Band bottom of a centred rectangular array of dots and antidots with plane group cm

A particle in the infinite continuum has H = −∇²/(4π²) + V. The cell is spanned by perpendicular vectors of lengths 1 and 1.25, with the extra translation (1/2, 1/2). With centres in fractional coordinates, V = 10 in a disc of radius 0.22 centred at (0, 0.45); V = −10 in a disc of radius 0.17 centred at (0, 0); and V = 0 elsewhere. Bound its least energy E₀.

Bounds are rounded outwards (lower ones down, upper ones up), and each term in a sum's upper bound is rounded up. Percentage widths come from the printed numbers.

The discs fill f = 2×π×0.22²/1.25 ≈ 0.243285 and 2×π×0.17²/1.25 ≈ 0.14527 of the cell. So ⟨V⟩ ≈ 0.9802, its variance is σ² ≈ 37.89, and −10 ≤ E₀ ≤ 0.99. Wave vectors are listed in the reciprocal basis, so exp(2πi G·r) is periodic for integers G = (h, j) with h + j even, and |G|² = h² + 0.64j². The ground state is periodic, and every wave but the constant has kinetic energy t = |G|² ≥ 1.64. Temple's bound fails, since 1.64 − 10 doesn't exceed ⟨V⟩. Capping all those t at 1.64 lowers H to 1.64 + V minus 1.64 times the projector on the constant. So E is a lower bound if 1.64 + V − E is positive, with harmonic mean at least 1.64. At E = −8.63 that mean is 1/(0.243285/20.27 + 0.14527/0.27 + 0.611445/10.27) ≈ 1.6405.

The Fourier coefficients are V(G) = Σ V f F S, where F = 2J₁(x)/x at x = 2π|G| × radius, and S is the mean of exp(−2πi G·r) over the centres. Let w sum |V(G)|² over a set of equivalent G, so that by Parseval the w total σ². Off the constant, H ≥ t − 10, so by the Schur complement any E below −8.36 with Σ w/(t − 10 − E) ≤ ⟨V⟩ − E is a lower bound. Try E = −11, with F and w calculated from unrounded values:

G | count | t | x | F | S | w | w/(t + 1) ≤
(1, 1) | 4 | 1.64 | 1.77, 1.37 | 0.656, 0.784 | −0.951 − 0.309i, 1 | 29.207 | 11.064
(0, 2) | 2 | 2.56 | 2.21, 1.71 | 0.501, 0.677 | 0.809 + 0.588i, 1 | 1.027 | 0.289
(2, 0) | 2 | 4 | 2.76, 2.14 | 0.305, 0.528 | 1, 1 | 0.00134 | 0.001
(2, 2) | 4 | 6.56 | 3.54, 2.74 | 0.068, 0.315 | 0.809 + 0.588i, 1 | 0.456 | 0.061
(1, 3) | 4 | 6.76 | 3.59, 2.78 | 0.055, 0.300 | −0.588 − 0.809i, 1 | 1.105 | 0.143
(3, 1) | 4 | 9.64 | 4.29, 3.32 | −0.079, 0.129 | −0.951 − 0.309i, 1 | 0.0142 | 0.002
(0, 4) | 2 | 10.24 | 4.42, 3.42 | −0.095, 0.100 | 0.309 + 0.951i, 1 | 0.191 | 0.017
(2, 4) | 4 | 14.24 | 5.22, 4.03 | −0.132, −0.039 | 0.309 + 0.951i, 1 | 0.380 | 0.025

The remaining 5.51, or 15% of σ², has t ≥ 14.76 and adds at most 0.350. The total, 11.952, is under ⟨V⟩ − E ≥ 11.980, so E₀ ≥ −11, which is worse than −8.63, and even than min V.

Now keep all waves below t = Λ, and write [g] for a function's matrix in them. Schur's bound subtracts ([V²] − [V]²)/(Λ − 10 − E) from [V]. Capping the kinetic energy at Λ replaces [V] by [1/(Λ + V − E)]⁻¹ − Λ + E, since a positive g is at least [1/g]⁻¹. Either way, E is a lower bound if t plus that matrix has no eigenvalue below E.

waves | Λ | Ritz (upper) | Schur | capped | width/(⟨V⟩ − E₀) | time
1 | 1.64 | 0.99 | −11.42 | −8.63 | 120% | 5 ms
9 | 6.56 | −5.74 | −9.20 | −7.44 | 21% | 6 ms
23 | 14.2 | −6.97 | −7.35 | −7.21 | 3.0% | 8 ms
67 | 36 | −7.040 | −7.113 | −7.100 | 0.75% | 21 ms
199 | 102 | −7.057 | −7.071 | −7.070 | 0.16% | 0.2 s
593 | 306 | −7.0608 | −7.0634 | −7.0633 | 0.031% | 2.2 s

So −7.0633 ≤ E₀ ≤ −7.0608. From 67 waves on, the width falls about as Λ^−1.5. The Ritz state has kinetic energy 2.2, and 0.013% and 92% of its weight in the two sets of discs, which fill 24% and 15%.

Second-order perturbation theory has Σw/t ≈ 17.809 + 0.401 + 0.0003 + 0.070 + 0.163 + 0.001 + 0.019 + 0.027, plus at most 0.374. Its energy, in [−17.89, −17.51], is provably too low.

At other strengths:

V scaled by | ⟨V⟩ | capped, one wave | E₀ from 199 waves
−1 | −0.98 | −8.81 | [−8.029, −8.021]
0.25 | 0.25 | −1.27 | [−0.774, −0.772]
1 | 0.98 | −8.63 | [−7.070, −7.057]
4 | 3.92 | −38.61 | [−36.215, −36.148]